Rydberg blockade on a 40-site patch of the kagome lattice, at detuning Δ = 1.5

40 atoms sit on a triangular grid of spacing 1 (dots are empty):
 .   .   .   1   2   3   4   5   .
   .   .   6   .   7   .   8   .   9
10  11  12  13  14  15  16  17  18
   .  19   .  20   .  21   .  22   .
23  24  25  26  27  28  29  30  31
   .   .  32   .  33   .  34   .  35
 .   .   .  36  37  38  39  40   .
A radius of 2.3 blockades 200 pairs. No such pair may be doubly excited. In units of half the Rabi frequency, H = −Σ σˣᵢ − Δk on the allowed configurations, where k counts excited atoms and Δ = 1.5. Bound the lowest energy E₀.

Bounds, including those on Hψ/ψ, ⟨k⟩ and the cliques' levels, are rounded outwards (lower ones down, upper ones up). Widths come from the printed bounds.

Keeping the blockade only inside the cliques {1,6,12,13,14}, {2,3,4,7,15}, {5,8,9,18}, {10,11,19,23,24}, {16,17,21,22,29,30}, {20,25,26,27,32}, {28,33,37,38,39}, {31,34,35,40}, {36} enlarges the space, which can only lower the energy. Each clique is then a superatom whose drive grows as √size, with lowest level −(1.5 + √(2.25 + 4×6))/2 > −3.312, −(1.5 + √(2.25 + 4×5))/2 > −3.109, −(1.5 + √(2.25 + 4×4))/2 > −2.887 and −(1.5 + √(2.25 + 4×1))/2 = −2, so E₀ ≥ −3.312 − 5×3.109 − 2×2.887 − 2 = −26.631.

Off-diagonal elements are ≤ 0, so E₀ ≥ min Hψ/ψ for any ψ > 0 (Barta). The N(k) configurations with k excitations leave at most F(k) atoms free to be excited. Take ψ = 0.62ᵏ. Then Hψ/ψ (last column) is lowest for an excited set that leaves the most free:
k | N | such a set | F | −k/0.62 − 1.5k − 0.62F ≥
0 | 1 | {} | 40 | −24.8
1 | 40 | {9} | 34 | −24.2
2 | 580 | {9,35} | 29 | −24.21
3 | 3873 | {1,4,9} | 23 | −23.6
4 | 12,543 | {1,4,9,10} | 18 | −23.62
5 | 19,164 | {1,4,9,10,35} | 13 | −23.63
6 | 12,739 | {1,4,9,21,31,39} | 9 | −24.26
7 | 3413 | {1,4,9,21,31,36,39} | 5 | −24.9
8 | 293 | {1,4,9,10,20,29,35,36} | 0 | −24.91
So this ψ gives E₀ ≥ −24.91. From above, ψ = 0.65ᵏ weights the rows by N×0.4225ᵏ ≈ 1, 16.9, 104, 292, 400, 258, 72.5, 8.20, 0.297. The unrounded weights give ⟨k⟩ ≥ 3.8913, so E₀ ≤ −(1.5 + 2/0.65)⟨k⟩ ≤ −17.81.

Now let ψ be any function of k. Barta gives E₀ ≥ −24.02 if every ratio r(k) = ψ(k+1)/ψ(k) has F(k)r(k) ≤ 24.02 − 1.5k − k/r(k−1). Rounding each down:
  r(0) = 24.02/40 → 0.6
  r(1) = (24.02 − 1.5 − 1/0.6)/34 → 0.613
  r(2) = (24.02 − 3 − 2/0.613)/29 → 0.612
  r(3) = (24.02 − 4.5 − 3/0.612)/23 → 0.635
  r(4) = (24.02 − 6 − 4/0.635)/18 → 0.651
  r(5) = (24.02 − 7.5 − 5/0.651)/13 → 0.679
  r(6) = (24.02 − 9 − 6/0.679)/9 → 0.687
  r(7) = (24.02 − 10.5 − 7/0.687)/5 → 0.666
and finally 24.02 − 12 − 8/0.666 ≈ 0.0080 ≥ 0. This is a tridiagonal eigenproblem with squared off-diagonals (k+1)F(k) = 40, 68, 87, 92, 90, 78, 63, 40. Rayleigh's upper bound replaces F(k) by its mean (k+1)N(k+1)/N(k), giving 40, 2²×580/40 ≈ 58.0, 3²×3873/580 ≈ 60.1, 4²×12543/3873 ≈ 51.8, 5²×19164/12543 ≈ 38.2, 6²×12739/19164 ≈ 23.9, 7²×3413/12739 ≈ 13.1, 8²×293/3413 ≈ 5.49.

Barta's and Rayleigh's bounds, each optimized separately, with parameters counted after symmetry and widths relative to the 7.2824 that driving provably gains below −12:
  ψ(k), from the two tridiagonal eigenvalues (8 parameters): [−24.0145, −17.9627], 83%
  a factor per excited atom (22 parameters, 0.4 s): [−24.1556, −19.0979], 69%
  × a function of k (29 parameters, 0.8 s): [−22.1599, −19.1256], 42%
  × a factor per free atom (51 parameters, 1 s): [−20.2034, −19.2532], 13%
  eigenvector (all 52,646 configurations, 0.1 s): [−19.2825, −19.2824]

Eigenvectors also give E₀ ≥ −18.0711 at Δ = 1.25 and −20.6171 at 1.75. By concavity in Δ, the ground state's ⟨k⟩ lies between 4(19.2824 − 18.0711) = 4.8452 and 4(20.6171 − 19.2824) = 5.3388.